A rational local energy for a quadratic-plus-quartic potential in two dimensions

(a) A particle in two dimensions has H = −∇² + V with V = r⁴/2 + r² (ħ²/2m = 1). E₀ is its lowest energy. Bound E₀ by Barta's inequality, with a polynomial factor in the positive function, and by a trial state.
(b) As in (a), with V = r⁴/2 + 2r².
(c) As in (a), with V = r⁴/2 + 9r².

Bounds are rounded outwards (lower ones down, upper ones up). Gaps and percentages come from the rounded numbers as printed.

(a) The ground state has no node, so work among radial states. Here ∇²ψ = ψ″ + ψ′/r, with weight r.

If ψ > 0 and U = Hψ/ψ, the energy of any gψ is ∫ψ²(g′² + Ug²) with the same weight, so E₀ ≥ inf U.

Take ψ = φ = e^(−2r²/3). Then
  ψ′/φ = −4r/3
  ∇²ψ/φ = 16r²/9 − 8/3
  U = r⁴/2 − 7r²/9 + 8/3
  U − 106/45 = r⁴/2 − 7r²/9 + 14/45 = (1/2)(r² − 7/9)² + 7/810 ≥ 0
so E₀ ≥ 106/45 > 2.355.

Take ψ = (1 + 3r²/10)φ with φ = e^(−15r²/16). Then
  ψ′/φ = −9r³/16 − 51r/40
  ∇²ψ/φ = 135r⁴/128 + 9r²/64 − 51/20
  U = (3r⁶/20 − 163r⁴/640 + 55r²/64 + 51/20)/(1 + 3r²/10)
  (3r² + 10)(U − 38/15) = 3r⁶/2 − 163r⁴/64 + 159r²/160 + 1/6 = (r² − 9/10)²(3r²/2 + 49/320) + 87r²/1600 + 4093/96000 ≥ 0
so E₀ ≥ 38/15 > 2.533.

Upper bound, from the last function. Averaging over the normalized φ², ⟨rⁿ⁺²⟩/⟨rⁿ⟩ = 4(n + 2)/15, so ⟨r²⟩ = 8/15, ⟨r⁴⟩ = 128/225, ⟨r⁶⟩ = 1024/1125 and ⟨r⁸⟩ = 32768/16875. Then
  norm = ⟨9r⁴/100 + 3r²/5 + 1⟩ = 32/625 + 8/25 + 1 = 857/625
  kinetic = ⟨81r⁶/256 + 459r⁴/320 + 2601r²/1600⟩ = 36/125 + 102/125 + 867/1000 = 1971/1000
  potential = ⟨9r⁸/200 + 39r⁶/100 + 11r⁴/10 + r²⟩ = 4096/46875 + 3328/9375 + 704/1125 + 8/15 = 225208/140625
and E₀ ≤ (1971/1000 + 225208/140625)/(857/625) < 2.606.

So 2.533 ≤ E₀ ≤ 2.606, a gap of 2.8% of the zero-point energy. Numerically (uncertified) E₀ ≈ 2.5984. On the same scale the lower bounds 2.355 and 2.533 miss it by 9.4% and 2.5%, and the upper by 0.29%.

(b) Take ψ = φ = e^(−5r²/6). Then
  ψ′/φ = −5r/3
  ∇²ψ/φ = 25r²/9 − 10/3
  U = r⁴/2 − 7r²/9 + 10/3
  U − 491/162 = r⁴/2 − 7r²/9 + 49/162 = (1/2)(r² − 7/9)² ≥ 0
so E₀ ≥ 491/162 > 3.03086.

Take ψ = (1 + 57r²/200)φ with φ = e^(−27r²/25). Then
  ψ′/φ = −1539r³/2500 − 159r/100
  ∇²ψ/φ = 41553r⁴/31250 + 243r²/250 − 159/50
  U = (57r⁶/400 − 16231r⁴/62500 + 257r²/250 + 159/50)/(1 + 57r²/200)
  (57r² + 200)(U − 159/50) = 57r⁶/2 − 32462r⁴/625 + 1217r²/50 = (57/2)r²(r² − 11/12)² + 777r⁴/2500 + 941r²/2400 ≥ 0
so E₀ ≥ 159/50 = 3.18.

Upper bound. The mean energy of any trial state is at least E₀. The state ψ = e^(−ar²/2) has ⟨rⁿ⁺²⟩/⟨rⁿ⟩ = (n + 2)/(2a), and kinetic energy a. So ⟨H⟩ = a + 1/a² + 2/a, which has a minimum near a = 1.77, and a = 7/4 gives E₀ ≤ 7/4 + 16/49 + 8/7 = 631/196 < 3.21939.

A more flexible state does better. Take ψ = (1 + r²/3)φ with φ = e^(−9r²/8), so that ψ′/φ = −3r³/4 − 19r/12. Averaging over the normalized φ², ⟨rⁿ⁺²⟩/⟨rⁿ⟩ = 2(n + 2)/9, so ⟨r²⟩ = 4/9, ⟨r⁴⟩ = 32/81, ⟨r⁶⟩ = 128/243 and ⟨r⁸⟩ = 2048/2187. Then
  norm = ⟨r⁴/9 + 2r²/3 + 1⟩ = 32/729 + 8/27 + 1 = 977/729
  kinetic = ⟨9r⁶/16 + 19r⁴/8 + 361r²/144⟩ = 8/27 + 76/81 + 361/324 = 761/324
  potential = ⟨r⁸/18 + 5r⁶/9 + 11r⁴/6 + 2r²⟩ = 1024/19683 + 640/2187 + 176/243 + 8/9 = 38536/19683
and E₀ ≤ (761/324 + 38536/19683)/(977/729) < 3.21342.

So 3.18000 ≤ E₀ ≤ 3.21342, a gap of 1.0% of the zero-point energy. Numerically (uncertified) E₀ ≈ 3.213005. On the same scale the lower bounds 3.03086 and 3.18000 miss it by 5.7% and 1.0%, and the upper bounds 3.21939 and 3.21342 by 0.20% and 0.013%.

(c) Take ψ = φ = e^(−49r²/32). Then
  ψ′/φ = −49r/16
  ∇²ψ/φ = 2401r²/256 − 49/8
  U = r⁴/2 − 97r²/256 + 49/8
  U − 1209/200 = r⁴/2 − 97r²/256 + 2/25 = (1/2)(r² − 2/5)² + 27r²/1280 ≥ 0
so E₀ ≥ 1209/200 = 6.045.

Take ψ = (1 + r²/5)φ with φ = e^(−69r²/40). Then
  ψ′/φ = −69r³/100 − 61r/20
  ∇²ψ/φ = 4761r⁴/2000 + 621r²/80 − 61/10
  U = (r⁶/10 − 161r⁴/2000 + 99r²/80 + 61/10)/(1 + r²/5)
  (r² + 5)(U − 61/10) = r⁶/2 − 161r⁴/400 + 7r²/80 = (1/2)r²(r² − 161/400)² + 2079r²/320000 ≥ 0
so E₀ ≥ 61/10 = 6.1.

Upper bound. The state ψ = e^(−ar²/2) has ⟨rⁿ⁺²⟩/⟨rⁿ⟩ = (n + 2)/(2a), and kinetic energy a. So ⟨H⟩ = a + 1/a² + 9/a, which has a minimum near a = 3.11, and a = 25/8 gives E₀ ≤ 25/8 + 64/625 + 72/25 = 30537/5000 = 6.1074.

A more flexible state does better. Take ψ = (1 + 7r²/32)φ with φ = e^(−7r²/4), so that ψ′/φ = −49r³/64 − 49r/16. Averaging over the normalized φ², ⟨rⁿ⁺²⟩/⟨rⁿ⟩ = (n + 2)/7, so ⟨r²⟩ = 2/7, ⟨r⁴⟩ = 8/49, ⟨r⁶⟩ = 48/343 and ⟨r⁸⟩ = 384/2401. Then
  norm = ⟨49r⁴/1024 + 7r²/16 + 1⟩ = 1/128 + 1/8 + 1 = 145/128
  kinetic = ⟨2401r⁶/4096 + 2401r⁴/512 + 2401r²/256⟩ = 21/256 + 49/64 + 343/128 = 903/256
  potential = ⟨49r⁸/2048 + 665r⁶/1024 + 71r⁴/16 + 9r²⟩ = 3/784 + 285/3136 + 71/98 + 18/7 = 217/64
and E₀ ≤ (903/256 + 217/64)/(145/128) = 1771/290 < 6.1069.

So 6.1000 ≤ E₀ ≤ 6.1069, a gap of 0.11% of the zero-point energy. Numerically (uncertified) E₀ ≈ 6.10686. On the same scale the lower bounds 6.0450 and 6.1000 miss it by 1.0% and 0.11%, and the upper bounds 6.1074 and 6.1069 by 0.0088% and 0.00066%.